Grand potential of free fermions on a two-dimensional net with coordination 2, 3 and 4 at T = 1

The infinite net has sites A to E in each cell (r₁,r₂). The bonds are A–B, A–C, A–E(0,−1), B–C, B–C(−1,0), B–D(−1,0), C–D, D–E and their translates, where a bare letter means cell 0. Spinless fermions hop with the one-particle matrix h, whose elements are −1 on every bond, at zero chemical potential. With Boltzmann's constant 1, bound W = −T ln 2 − Ω, where Ω is the grand potential per site.

Bounds are rounded outwards (lower ones down, upper ones up), and the gaps between them come from the printed numbers.

Over h's eigenvalues ε, Ω = ⟨ε⟩/2 − T⟨ln 2cosh(ε/2T)⟩. So W is the mean of g(x) = ln cosh((1/2)√x) over the spectrum of x = h². As a sum of T ln(1 + x/ν²) over Matsubara frequencies ν, g has derivatives of alternating sign. The absolute entries of h map the site weights (3, 4, 4, 3, 2) to (10, 14, 14, 10, 6), at most 7/2 times as much, so x ≤ 49/4.

Summing the squares in a row of hᵏ gives the diagonal of h²ᵏ.
At A and D, h²: 3×1² = 3; h⁴: 3² + 7×1² = 16; h⁶: 2×6² + 4² + 5×2² + 8×1² = 116; h⁸: 16² + 2×12² + 2×10² + 2×9² + 6² + 4×3² + 3×2² + 14×1² = 1004.
At B and C, h²: 4×1² = 4; h⁴: 4² + 10×1² = 26; h⁶: 2×7² + 2×6² + 4² + 4×2² + 10×1² = 212; h⁸: 26² + 2×14² + 2×12² + 2×11² + 2×10² + 2×7² + 4×3² + 2×2² + 14×1² = 1954.
At E, h²: 2×1² = 2; h⁴: 2² + 4×1² = 8; h⁶: 2×4² + 12×1² = 44; h⁸: 8² + 4×7² + 10×2² + 12×1² = 312.

For k = 0, 1, …, the moments mₖ = ⟨xᵏ⟩ begin 1, 16/5, 92/5, 140, 6228/5, 60076/5, 604388/5, 6226068/5. The means of (49/4 − x)xᵏ begin 181/20, 104/5, 427/5, 2347/5, 16217/5, 131543/5.

A Gauss, Radau or Lobatto rule replaces the spectrum by a few weighted nodes with the same moments up to order K, fixing none, one or both ends of x's range as nodes. The others are the roots of a polynomial that is orthogonal under the weight which vanishes at those ends. The rule integrates a Hermite interpolant of g, whose remainder has one sign, so rules with a node at 0 give lower bounds and the others upper bounds.
K = 1: Lobatto gives (181/245) g(0) + (64/245) g(49/4), so W ≥ 0.283.
   Gauss gives g(16/5), so W ≤ 0.356.
K = 2: Radau gives (51/115) g(0) + (64/115) g(23/4), so W ≥ 0.3299.
   Radau gives 0.9094 g(416/181) + 0.090604 g(49/4) ≈ 0.2395 + 0.0985, so W ≤ 0.3380.
K = 3: Lobatto gives 0.3252 g(0) + 0.62204 g(427/104) + 0.05274 g(49/4) ≈ 0 + 0.27607 + 0.05731, so W ≥ 0.3333.
   Gauss, from the roots of 17x² − 169x + 228, gives 0.76342 g(1.6098) + 0.23658 g(8.3314) ≈ 0.1443 + 0.1903, so W ≤ 0.3346.
K = 4: Radau, from the roots of 171x² − 2203x + 5186, gives 0.2474 g(0) + 0.622939 g(3.10001) + 0.1297024 g(9.783032) ≈ 0 + 0.2154401 + 0.1184996, so W ≥ 0.33393.
   Radau, from the roots of 34023x² − 247175x + 247036, gives 0.633576 g(1.19649) + 0.33111 g(6.0684) + 0.035316 g(49/4) ≈ 0.090380 + 0.205378 + 0.038374, so W ≤ 0.33414.
K = 5: Lobatto, from the roots of 61759x² − 684399x + 1416250, gives 0.2222 g(0) + 0.60250 g(2.7535) + 0.154478 g(8.32827) + 0.020774 g(49/4) ≈ 0 + 0.187201 + 0.124215 + 0.022573, so W ≥ 0.333989.
   Gauss, from the roots of 3207x³ − 48135x² + 165050x − 91456, gives 0.439951 g(0.684538) + 0.45917110 g(4.0575044) + 0.1008782 g(10.26731) ≈ 0.0366182 + 0.2016893 + 0.0957104, so W ≤ 0.334018.
K = 6: Radau, from the roots of 11432x³ − 206333x² + 1035989x − 1379774, gives 0.1889 g(0) + 0.491755 g(2.12603) + 0.235066 g(5.38972) + 0.084266 g(10.533) ≈ 0 + 0.120524 + 0.131928 + 0.081552, so W ≥ 0.334004.
   Radau, from the roots of 38557819x³ − 523422003x² + 1582604650x − 698008608, gives 0.38154 g(0.53049) + 0.49372184 g(3.6214350) + 0.112627 g(9.42307) + 0.0121077 g(49/4) ≈ 0.024760 + 0.196182 + 0.099911 + 0.013156, so W ≤ 0.334009.

Gaps are relative to the last row's midpoint, W ≈ 0.334.
K | W ≥ | W ≤ | gap/W
6 | 0.3340042 | 0.3340090 | 0.0014%
7 | 0.33400586 | 0.33400666 | 0.00024%
8 | 0.33400621 | 0.33400636 | 4.5×10⁻⁵%
These rules and 20 exact moments took 0.1 s. The high-temperature series begins 2/5 − 23/240 + 7/144 − 2941/89600 ≈ 0.3200. At K = 8, knowing only x ≤ 49/2 gives W ≤ 0.33400648, and having no ceiling W ≤ 0.33400666, which multiply the gap by 1.8 and 3.0.

The derivatives of ½√x tanh(√x/2T) and of √x alternate too. At K = 8, the first gives the energy −0.5737759 ≤ ⟨H − μN⟩ ≤ −0.5737740 per site, hence for the entropy s = (⟨H − μN⟩ − Ω)/T, 0.4533774 ≤ s ≤ 0.4533796. The second gives −0.798 ≤ Ω ≤ −0.775 at T = 0.